Choosing moments to bound the energy of an acyclic C₁₄H₁₆ non-Kekulé diradical in the Hubbard model

The molecule is C₁₄H₁₆, with the SMILES [CH2]C=CC(C=CC=CC([CH2])=C)=CC=C. Its 14 carbons, numbered in that order, have one π orbital each, and the 13 bonds are 1–2–…–10, 12–13–14, 4–12 and 9–11. The Hamiltonian is H = −t Σ hᵢⱼ + U Σ nᵢ↑nᵢ↓, where hᵢⱼ = Σσ (c†ᵢσ cⱼσ + h.c.) hops along a bond. Here t = 1 and U = 8, so energies are in units of t.

E₀ is the lowest energy of this finite lattice model with 14 π electrons. Which of 10 families of constraints raise a lower bound on it most?

Bounds are rounded outwards (lower ones down, upper ones up), and in the table of candidates, shares between 1.5% and 2% are rounded down. Unless stated otherwise, gaps and percentages come from the printed numbers.

The Hückel levels are ±2.098, ±1.894, ±1.414 (twice), ±0.931, ±0.382 and 0 (twice), so 14 free electrons leave an open shell, with two in the two orbitals at 0, at a total of −16.27. With the interaction, the best determinant found, which breaks spin symmetry with |n↑ − n↓| up to 0.97, gives E₀ ≤ −3.1952, and a matrix-product state of bond dimension 200 gives E₀ ≤ −4.2360. Their difference, 1.0408, serves as the correlation energy.

A ground state makes the matrix ⟨A†B⟩ positive semidefinite for A, B in any list of operators, and has ⟨A†(Σnᵢ − 14)⟩ = 0, so the least ⟨H⟩ under these conditions is a lower bound. The first list has 1, cᵢσ, nᵢ, nᵢ↑nᵢ↓, cᵢ↑cᵢ↓, the spins Sᵢ and their adjoints. Averaging over spin rotations, particle–hole conjugation and the four permutations of the atoms that preserve H leaves 245 unknown moments, and the bound is −16.2668, which up to rounding is no better than dropping the interaction. No state has the optimal moments found. They make atom 9 empty, single and double with probabilities p₀ = 0.000, p₁ = 1.000 and p₂ = 0.000, for which Cauchy–Schwarz limits √(⟨h₈₉⟩² + ⟨h₉,₁₀⟩² + ⟨h₉,₁₁⟩²) to √(8p₁)(√p₀ + √p₂) = 0.00, yet they have √(0.831² + 1.282² + 1.282²) = 1.99.

At atom 4 the equations of motion are
  [c₄↑, H] = −c₃↑ − c₅↑ − c₁₂↑ + 8n₄↓c₄↑,
  [n₄↓c₄↑, H] = 8n₄↓c₄↑ − (n₄↓c₃↑ − S⁻₄c₃↓ + c†₃↓c₄↑c₄↓) − (n₄↓c₅↑ − S⁻₄c₅↓ + c†₅↓c₄↑c₄↓) − (n₄↓c₁₂↑ − S⁻₄c₁₂↓ + c†₁₂↓c₄↑c₄↓).
They suggest some of these 10 candidates, each taken together with adjoints, spin-rotated images and i ↔ j:
- Hubbard operators: nᵢ↓cᵢ↑ on the 14 atoms
- bond hops: c†ᵢσ cⱼσ′ on the 13 bonds
- bond pairs: cᵢσ cⱼσ′ on the 13 bonds
- spin-dressed electrons: Sᶻᵢcⱼ↑ + S⁻ᵢcⱼ↓ on the 13 bonds
- pair-dressed holes: c†ⱼ↓cᵢ↑cᵢ↓ on the 13 bonds
- spin-3/2 operators: S⁺ᵢcⱼ↓ on the 13 bonds
- electron triples: cᵢ↑cᵢ↓cⱼ↑ on the 13 bonds
- distant spin dressings: Sᶻᵢcₖ↑ + S⁻ᵢcₖ↓ on the 14 pairs i, k two bonds apart
- distant charge dressings: nᵢcₖ↑ on the 14 pairs i, k two bonds apart
- three-site density matrices: ρ ⪰ 0 on the 14 connected triples

Each round tries every candidate left. The table gives the share of the remaining gap that it closes, and the best is kept. A row ends when its family is kept. We stop after six rounds. Figures for sets whose bounds aren't printed use unrounded values.

candidate | round 1 | round 2 | round 3 | round 4 | round 5 | round 6
Hubbard operators | 89% | 30% | 5% | 32%
bond hops | 89% | 43%
bond pairs | 74% | 40% | 11% | 14% | 3% | 3%
spin-dressed electrons | 0% | 35% | 35%
pair-dressed holes | 65% | 1.8% | 0% | 3% | 16% | 17%
spin-3/2 operators | 0% | 14% | 11% | 4% | 0.1% | 0%
electron triples | 0% | 28% | 9% | 11% | 1% | 0.4%
distant spin dressings | 0% | 1% | 0.1% | 11% | 17%
distant charge dressings | 0% | 0% | 0% | 7% | 5% | 3%
three-site density matrices | 92%

round | added | moments | largest block | seconds for the kept set | E₀ ≥ | gap/correlation energy
1 | three-site density matrices | 588 | 11 | 1.4 | −5.2305 | 96%
2 | bond hops | 784 | 20 | 2.4 | −4.7986 | 54%
3 | spin-dressed electrons | 912 | 28 | 2.4 | −4.6007 | 35%
4 | Hubbard operators | 1022 | 38 | 3.3 | −4.4845 | 24%
5 | distant spin dressings | 1404 | 56 | 5.9 | −4.4433 | 20%
6 | pair-dressed holes | 1842 | 74 | 10 | −4.4079 | 17%

The spin-dressed electrons work together with the three-site density matrices: they raise the bound by under 0.001 in round 1, but by 0.349 in round 2. Once the three-site density matrices are in, the gain from Hubbard operators falls from 10.680 to 0.299. Leaving one family out of the final set multiplies its gap by 1.26 (three-site density matrices), 1.01 (bond hops), 2.4 (spin-dressed electrons), 1.83 (Hubbard operators), 1.21 (distant spin dressings) and 1.21 (pair-dressed holes).

Here are some uncertified moments of the optima found, beside the symmetry-averaged trial state's.

moment | round 1 | round 2 | round 6 | trial state
⟨n₁↑n₁↓⟩ | 0.028 | 0.023 | 0.022 | 0.023
⟨n₂↑n₂↓⟩ | 0.047 | 0.043 | 0.040 | 0.038
⟨n₃↑n₃↓⟩ | 0.048 | 0.039 | 0.037 | 0.034
⟨n₄↑n₄↓⟩ | 0.054 | 0.051 | 0.050 | 0.048
⟨n₅↑n₅↓⟩ | 0.049 | 0.041 | 0.038 | 0.036
⟨n₆↑n₆↓⟩ | 0.044 | 0.042 | 0.039 | 0.037
⟨n₇↑n₇↓⟩ | 0.045 | 0.043 | 0.039 | 0.037
⟨h₁₂⟩ | 0.757 | 0.695 | 0.709 | 0.763
⟨h₂₃⟩ | 0.733 | 0.698 | 0.637 | 0.546
⟨h₃₄⟩ | 0.809 | 0.666 | 0.620 | 0.596
⟨h₄₅⟩ | 0.808 | 0.687 | 0.545 | 0.483
⟨h₅₆⟩ | 0.790 | 0.735 | 0.757 | 0.737
⟨h₆₇⟩ | 0.740 | 0.716 | 0.577 | 0.517
⟨h₇₈⟩ | 0.811 | 0.737 | 0.756 | 0.745
⟨S₁·S₂⟩ | −0.484 | −0.462 | −0.498 | −0.558
⟨S₂·S₃⟩ | −0.401 | −0.441 | −0.400 | −0.321
⟨S₃·S₄⟩ | −0.432 | −0.414 | −0.375 | −0.366
⟨S₄·S₅⟩ | −0.429 | −0.410 | −0.295 | −0.250
⟨S₅·S₆⟩ | −0.428 | −0.461 | −0.517 | −0.520
⟨S₆·S₇⟩ | −0.433 | −0.414 | −0.335 | −0.290

With the multipliers checked in interval arithmetic, the families kept give −4.4079 ≤ E₀ ≤ −4.2360. For other values of U, here is the bracket with the first list and Hubbard operators, and the share of it that one more family closes.

U | 1 | 2 | 4 | 16
E₀ ≤ | −12.869 | −10.783 | −7.391 | −2.208
E₀ ≥ | −13.632 | −11.603 | −8.734 | −3.106
bond hops | 1% | 8% | 12% | 4%
bond pairs | 0% | 0% | 0% | 0%
spin-dressed electrons | 29% | 57% | 56% | 59%
pair-dressed holes | 5% | 9% | 7% | 2%
spin-3/2 operators | 0% | 0% | 0% | 0%
electron triples | 0% | 0% | 0% | 0%
distant spin dressings | 27% | 44% | 33% | 10%
distant charge dressings | 9% | 11% | 5% | 0.3%
three-site density matrices | 16% | 32% | 37% | 58%